Local energies for hard-core bosons on a graph of six sites and twelve bonds

The bonds ⟨ij⟩ are 1–2, 1–3, 1–4, 2–3, 2–4, 2–5, 3–4, 3–5, 3–6, 4–5, 4–6, 5–6. N bosons, at most one to a site, have H = Σ [V nᵢnⱼ − t(bᵢ†bⱼ + bⱼ†bᵢ)]. Enclose the lowest eigenvalue E₀ for
  (a) N = 2; t = 1; V = −1
  (b) N = 2; t = 2 on 2–5, 3 on 1–3, 1–4, 3–6, 4–6 and 1 elsewhere; V = −2 on 2–5, 1 on 3–4 and 3 elsewhere

Bounds are rounded outwards (lower ones down, upper ones up). Percentages come from the rounded numbers as printed.

(a) No off-diagonal element is positive, so by Perron–Frobenius some ground state is nonnegative and has every symmetry. Up to the site permutations (3 4) and (1 6)(2 5), the amplitudes (with their weights) are ψ₁ on 110000 (2), ψ₂ on 101000 (4), ψ₃ on 100010 (2), ψ₄ on 100001 (1), ψ₅ on 011000 (4), ψ₆ on 010010 (1), ψ₇ on 001100 (1). The weight w counts the configurations that share an amplitude. H is symmetric for the squared norm Σ wψ², and ⟨H⟩ = Σ wψ(Hψ)/Σ wψ². On the amplitudes, H acts as
  (Hψ)₁ = −ψ₁ − 2ψ₂ − ψ₃ − 2ψ₅
  (Hψ)₂ = −ψ₁ − 2ψ₂ − ψ₃ − ψ₄ − ψ₅ − ψ₇
  (Hψ)₃ = −ψ₁ − 2ψ₂ − ψ₄ − 2ψ₅ − ψ₆
  (Hψ)₄ = −4ψ₂ − 2ψ₃
  (Hψ)₅ = −ψ₁ − ψ₂ − ψ₃ − 3ψ₅ − ψ₆ − ψ₇
  (Hψ)₆ = −2ψ₃ − 4ψ₅ − ψ₆
  (Hψ)₇ = −4ψ₂ − 4ψ₅ − ψ₇
The row sums are −6, −7, −7, −6, −8, −7, −9, so E₀ ≥ −9 (Gershgorin).

For any positive ψ, the lowest level is a weighted average of the entry-by-entry ratios Hψ/ψ, as the overlap of ψ with that nonnegative ground state shows. So the least ratio is a lower bound (Barta), while ⟨H⟩ is an upper bound. ψ = (4, 4, 4, 4, 5, 5, 6) gives Hψ = (−26, −31, −31, −24, −38, −33, −42), with ratios −6.5, −7.75, −7.75, −6, −7.6, −6.6, −7. The least gives E₀ ≥ −31/4 = −7.75, and ⟨H⟩ = (−208 − 496 − 248 − 96 − 760 − 165 − 252)/(32 + 64 + 32 + 16 + 100 + 25 + 36) = −445/61 ≤ −7.2950.

ψ = (12, 14, 14, 12, 17, 15, 20) gives Hψ = (−88, −103, −101, −84, −126, −111, −144), with ratios of about −7.33, −7.36, −7.21, −7, −7.41, −7.4, −7.2. The least gives E₀ ≥ −126/17 ≥ −7.4118, and ⟨H⟩ = (−2112 − 5768 − 2828 − 1008 − 8568 − 1665 − 2880)/(288 + 784 + 392 + 144 + 1156 + 225 + 400) ≤ −7.3263.

ψ = (44, 51, 51, 42, 63, 56, 72) gives Hψ = (−323, −374, −370, −306, −463, −410, −528), with ratios of about −7.34, −7.33, −7.25, −7.29, −7.35, −7.32, −7.33. The least gives E₀ ≥ −463/63 ≥ −7.3493, and ⟨H⟩ = (−28424 − 76296 − 37740 − 12852 − 116676 − 22960 − 38016)/(3872 + 10404 + 5202 + 1764 + 15876 + 3136 + 5184) ≤ −7.3278.

Hence −7.3493 ≤ E₀ ≤ −7.3278, a gap of 0.34% of the trial energy's depth below the best unsymmetrized configuration (at −1). Numerically (uncertified) E₀ ≈ −7.3280, so the lower bound has over 99% of the slack.

(b) Now
  (Hψ)₁ = 3ψ₁ − 2ψ₂ − 2ψ₃ − 6ψ₅
  (Hψ)₂ = −ψ₁ + 2ψ₂ − ψ₃ − 3ψ₄ − ψ₅ − 3ψ₇
  (Hψ)₃ = −2ψ₁ − 2ψ₂ − ψ₄ − 6ψ₅ − ψ₆
  (Hψ)₄ = −12ψ₂ − 2ψ₃
  (Hψ)₅ = −3ψ₁ − ψ₂ − 3ψ₃ − ψ₆ − ψ₇
  (Hψ)₆ = −2ψ₃ − 4ψ₅ − 2ψ₆
  (Hψ)₇ = −12ψ₂ − 4ψ₅ + ψ₇
The row sums are −7, −7, −12, −14, −9, −8, −15, so E₀ ≥ −15.

ψ = (4, 4, 5, 6, 4, 4, 6) gives Hψ = (−30, −41, −50, −58, −41, −34, −58), with ratios of about −7.5, −10.25, −10, −9.67, −10.25, −8.5, −9.67. The least gives E₀ ≥ −41/4 = −10.25, and ⟨H⟩ = (−240 − 656 − 500 − 348 − 656 − 136 − 348)/(32 + 64 + 50 + 36 + 64 + 16 + 36) = −1442/149 ≤ −9.6778.

ψ = (10, 13, 15, 19, 12, 10, 19) gives Hψ = (−98, −125, −147, −186, −117, −98, −185), with ratios of about −9.8, −9.62, −9.8, −9.79, −9.75, −9.8, −9.74. The least gives E₀ ≥ −49/5 = −9.8, and ⟨H⟩ = (−1960 − 6500 − 4410 − 3534 − 5616 − 980 − 3515)/(200 + 676 + 450 + 361 + 576 + 100 + 361) ≤ −9.7338.

ψ = (30, 38, 45, 56, 36, 31, 56) gives Hψ = (−292, −371, −439, −546, −350, −296, −544), with ratios of about −9.73, −9.76, −9.76, −9.75, −9.72, −9.55, −9.71. The least gives E₀ ≥ −371/38 ≥ −9.7632, and ⟨H⟩ = (−17520 − 56392 − 39510 − 30576 − 50400 − 9176 − 30464)/(1800 + 5776 + 4050 + 3136 + 5184 + 961 + 3136) ≤ −9.7341.

Hence −9.7632 ≤ E₀ ≤ −9.7341, a gap of 0.38% of the trial energy's depth below the best unsymmetrized configuration (at −2). Numerically E₀ ≈ −9.7344, so the lower bound has 99% of the slack.